6 to 52 fermions held together by a Gaussian well

N identical fermions move in the three-dimensional continuum at zero total momentum, with H = Σpᵢ²/2m + Σv(rᵢⱼ) over all pairs and v(r) = −4 exp(−r²). Units are ħ = m = 1. They have two spin states. Bound the bottom E of the spectrum when these hold 3 + 3, 9 + 7 or 35 + 17 particles.

Bounds are rounded outwards (lower ones down, upper ones up), with each boson energy in the summary rounded up. Gaps come from the printed numbers.

Pairs. At zero total momentum H is the sum over pairs of ap² + v with a = 2/N (Hall–Post), so an even pair is above that operator's lowest even level, and an odd pair above its lowest odd one (0 if there is none). Even pairs outnumber odd ones by at most Σ(column − row) over the Young diagram whose columns are the spin populations.
Stars. H is also half the sum, over each choice of a central particle, of the others moving independently around it in ap² + v with a = 1/(N − 1) (Lévy-Leblond). They must fill its levels by Pauli's rule. Let Fₙ be the sum of the lowest n states; labels such as 1p count the levels within a partial wave. A spin state with n particles then contributes [(N − n)Fₙ + nFₙ₋₁]/2.
Upper bounds come from determinants of oscillator orbitals, the lowest being exp(−r²/2s), filled in the order x, y, z, xx, xy, xz, yy, …. With Q quanta, their internal kinetic energy is (Q + (3/2)(N − 1))/2s, and their potential energy is a sum of Talmi integrals Iₖ, the means of v in the densities r²ᵏ exp(−r²/2s). As v is concave in r², any tangent α + λr² lies above it, and that solvable problem bounds E from the same side (envelope theory).

N = 3 + 3. At a = 1/3 the even and odd levels are at least −1.208 and 0. The diagram gives −3, so at least 9 of the 15 pairs are odd, and E ≥ 6 × (−1.208) + 9 × 0 ≥ −7.25. At a = 1/5 the lowest states are at or above −1.713 (1s) and −0.514 (1p ×3), so E ≥ 3 F₃ + 3 F₂ = 3 × (−2.741) + 3 × (−2.227) ≥ −14.91. The determinant has Q = 4 and ⟨H⟩ = 5.75/s + 5I₀ + 8I₁ + 2I₂. At s = 0.361, I₀, I₁, … ≈ −1.770, −1.028, −0.5970, so ⟨H⟩ ≈ 15.93 − 18.27 and E ≤ −2.34.

N = 9 + 7. At a = 1/8 the even and odd levels are at least −2.123 and −1.060. The diagram gives −50, so at least 85 of the 120 pairs are odd, and E ≥ 35 × (−2.123) + 85 × (−1.060) ≥ −164.5. At a = 1/15 the lowest states are at or above −2.580 (1s), −1.727 (1p ×3), −1.066 (2s) and −0.961 (1d ×5), so E ≥ 3.5 F₉ + 4.5 F₈ + 4.5 F₇ + 3.5 F₆ = 3.5 × (−12.671) + 4.5 × (−11.710) + 4.5 × (−10.749) + 3.5 × (−9.788) ≥ −179.7. The determinant has Q = 22 and ⟨H⟩ = 22.25/s + (167/8)I₀ + (1099/16)I₁ − (157/16)I₂ + (545/16)I₃ + (99/16)I₄. At s = 0.159, I₀, I₁, … ≈ −2.6435, −2.0057, −1.5218, −1.1546, −0.87604, so ⟨H⟩ ≈ 139.94 − 222.77 and E ≤ −82.8. The tangent at r = 0.878 has α ≈ −3.27687 and λ ≈ 1.85042, so E ≤ 120α + 44.5√(32λ) ≤ −50.7.

N = 35 + 17. At a = 1/26 the even and odd levels are at least −2.897 and −2.215. The diagram gives −714, so at least 1020 of the 1326 pairs are odd, and E ≥ 306 × (−2.897) + 1020 × (−2.215) ≥ −3146. At a = 1/51 the lowest states are at or above −3.198 (1s), −2.688 (1p ×3), −2.232 (2s), −2.201 (1d ×5), −1.788 (2p ×3), −1.737 (1f ×7), −1.401 (3s), −1.370 (2d ×5) and −1.298 (1g ×9), so E ≥ 8.5 F₃₅ + 17.5 F₃₄ + 17.5 F₁₇ + 8.5 F₁₆ = 8.5 × (−61.955) + 17.5 × (−60.657) + 17.5 × (−36.811) + 8.5 × (−35.074) ≥ −2531. The determinant has Q = 141 and ⟨H⟩ = 108.75/s + ⟨V⟩. At s = 0.0748, ⟨H⟩ ≈ 1454 − 3060 and E ≤ −1606. The tangent at r = 0.743 has α ≈ −3.574 and λ ≈ 2.303, so E ≤ 1326α + 217.5√(104λ) ≤ −1373.

Summary. The first bound puts every pair in the even level. The gap is between the best lower bound and the upper one, relative to the size of the lower bound.
N | no Pauli rule | parity | stars | upper bound | gap
3 + 3 | −18.12 | −7.25 | −14.91 | −2.34 | 68% (parity)
9 + 7 | −254.8 | −164.5 | −179.7 | −82.8 | 50% (parity)
35 + 17 | −3842 | −3146 | −2531 | −1606 | 37% (stars)
Subtracting the energy of a Gaussian state of as many bosons proves that antisymmetry costs at least −7.25 + 17.70 = 10.45 for N = 6, −164.5 + 254.0 = 89.5 for N = 16 and −2531 + 3840 = 1309 for N = 52.